Is there a gap in a qutrit chain with the moves 01 ↔ 10 and 12 ↔ 21?

Each site of an infinite chain has the states |0⟩, |1⟩, |2⟩, and H = Σhᵢ, where hᵢ acts on 2 consecutive sites as 3P₁ + 2P₂ + P₃, with orthogonal projectors on
P₁: |01⟩ − 2|10⟩
P₂: |12⟩ − 2|21⟩
P₃: |22⟩
Bound Δ, the infimum of the positive spectrum over all finite defects and domain walls between zero-energy states.

Lower bounds on the levels εₘ are rounded down.

The moves conserve the counts N(1) and N(2). Up to period 3, the repeating patterns on which no term acts are 0, 1, 02 and 002.

On 3 sites, h₁+h₂ splits the strings on which it acts into connected classes:
001 010 100 (and 1 more with this spectrum): [[3,−6,0], [−6,15,−6], [0,−6,12]]/5, eigenvalues 0, 9/5, 21/5
012 021 102: [[5,−4,−6], [−4,8,0], [−6,0,12]]/5, eigenvalues 0, 9/5, 16/5
022 (and 1 more with this spectrum): 1
112 121 211: [[2,−4,0], [−4,10,−4], [0,−4,8]]/5, eigenvalues 0, 6/5, 14/5
120 201 210: [[2,0,−4], [0,3,−6], [−4,−6,20]]/5, characteristic polynomial x(25x² − 125x + 54), eigenvalues 0, (25 − √409)/10, (25 + √409)/10
122 212 221: [[7,−4,0], [−4,10,−4], [0,−4,13]]/5, characteristic polynomial (x − 2)(25x² − 100x + 59), eigenvalues (10 − √41)/5, 2, (10 + √41)/5
222: 2

Lower bounds. Let εₘ be the least nonzero level of m consecutive terms with open ends. Terms more than 1 apart commute, so their products are ≥ 0, and ‖h‖ ≤ 3. Squaring the block and adding its translates, as Knabe did, then gives Δ ≥ (mεₘ − 3)/(m − 1), which no length below makes positive. A semidefinite program also looks for a γ for which H² − γH splits into positive m-term pieces and positive distant products, so Δ ≥ γ.
m | largest matrix | εₘ ≥ | in the class of | unknowns in the program | γ | seconds
2 | 3 | 0.4776 | 120 | 3 | none | 0.01
3 | 6 | 0.2525 | 1120 | 24 | none | 0.03
4 | 10 | 0.1513 | 11120 | 146 | none | 0.08
5 | 20 | 0.0992 | 111120 | – | not run | 0.06
6 | 35 | 0.0695 | 1111120 | – | not run | 0.1
7 | 70 | 0.0511 | 11111120 | – | not run | 0.4

Upper bounds. H maps a finite defect in such patterns only to other shapes and positions of it, and any positive level among these is at least Δ (z is the Bloch phase per step, tried at ±1). A search of hundreds of defects for low levels gave these examples:
- …000 1 000… only hops, in steps of 1. On it 5H = 15 − 6z − 6z⁻¹. At z = 1 this is 3/5.
- …111 2 111… only hops, in steps of 1. On it 5H = 10 − 4z − 4z⁻¹. At z = 1 this is 2/5.
- …0202 1 0202… and …2020 1 2020… form a closed class, which travels in steps of 2. On it 5H = [[20,−4−6z⁻¹], [−4−6z,5]]. Its rank is 1 at z = 1, with null vector (1, 2), but 2 at z = −1. So a band rises continuously from zero, as about 0.77 times the squared change in wave number.

Hence Δ = 0, and no block of any length could give a positive bound.